An electron outside a charged metal sphere

The sphere has radius a = 30 and charge 2, and the electron has ℓ = 2. At height z, with the centrifugal term included, v = 0.25/z − 0.25/(z + 60) − 18/(z + 30)² + 2/(z + 30). In atomic units H = −½ d²/dz² + V on the continuum z > 0, with a hard wall at 0 and V = −v. Enclose E, the lowest level.

Bounds are rounded outwards (lower ones down, upper ones up). Gaps and percentages come from the printed numbers.

Near 0, v ≈ 0.25/z + 0.0425, and far out v ≈ 2/(z + 30) − 3/(z + 30)² + 13500/(z + 30)⁴.

The positive function ψ = z (z + 40)^(4.8) exp(−0.37z) has
  Hψ/ψ = V − 0.06845 + 0.25/z + 1.896/(z + 40) − 9.12/(z + 40)².
Interval arithmetic shows that this exceeds −0.0697 everywhere, so by Barta's theorem E does too.
Some values, each from the unrounded v:
z | z·v | V | Hψ/ψ
0.2 | 0.258 | −1.29 | −0.0693
0.6 | 0.275 | −0.459 | −0.0693
1 | 0.292 | −0.292 | −0.0693
3 | 0.370 | −0.123 | −0.0694
4 | 0.407 | −0.102 | −0.0694
6 | 0.477 | −0.0795 | −0.0694
8 | 0.542 | −0.0677 | −0.0694
10 | 0.602 | −0.0602 | −0.0694
30 | 1.02 | −0.0339 | −0.0688

Temple's E ≥ ⟨H⟩ − variance/(ρ − ⟨H⟩) needs a floor ρ under all but one level. Counting nodes in a staircase below V gives ρ = −0.0384. The trial φ = z (1 + 0.06z)exp(−0.31z) has Hφ = z (−0.02585 − 0.002883z)exp(−0.31z) + (V + 0.25/z)φ, so ⟨H⟩ ≈ 0.03494 − 0.10433 = −0.06939, the first term being kinetic, with variance 6.97e-8. Subtracting 6.97e-8/0.0310 gives E ≥ −0.06940.

Lehmann's and Ritz's bounds from z (1 + (α − 0.25)z)exp(−αz), with a geometric sequence of α chosen afresh in each row. The moments (uncertified) are Ritz's, and the variance is that of the mixture with the highest Temple bound. Gaps are relative to the binding at the best upper bound.
functions | first α | ratio | ⟨z⟩ | ⟨v⟩ | variance | lower | upper | gap/binding | seconds, given the α
1 | 0.31 | – | 5.61 | 0.104 | 7.0e-8 | −0.0693910 | −0.0693887 | 3.3e-5 | 0.01
2 | 0.24 | 1.2 | 5.59 | 0.104 | 8.0e-9 | −0.06938987 | −0.06938969 | 2.6e-6 | 0.02
3 | 0.33 | 1.2 | 5.59 | 0.104 | 7.8e-10 | −0.0693897495 | −0.0693897400 | 1.4e-7 | 0.02

So −0.0693897495 ≤ E ≤ −0.0693897400. Half of the variance comes from z < 6.4 with one function, and from z < 13 with 3. Relative to the binding energy, the earlier lower bound falls short of the best upper one by 0.45% (Barta). The state is bound by about 1890 meV, 0.30 nm above the wall on average.

Some low levels:
level | lower | upper
1 | −0.069390 | −0.069389
2 | −0.037850 | −0.037849
3 | −0.027052 | −0.027051
4 | −0.020925 | −0.020923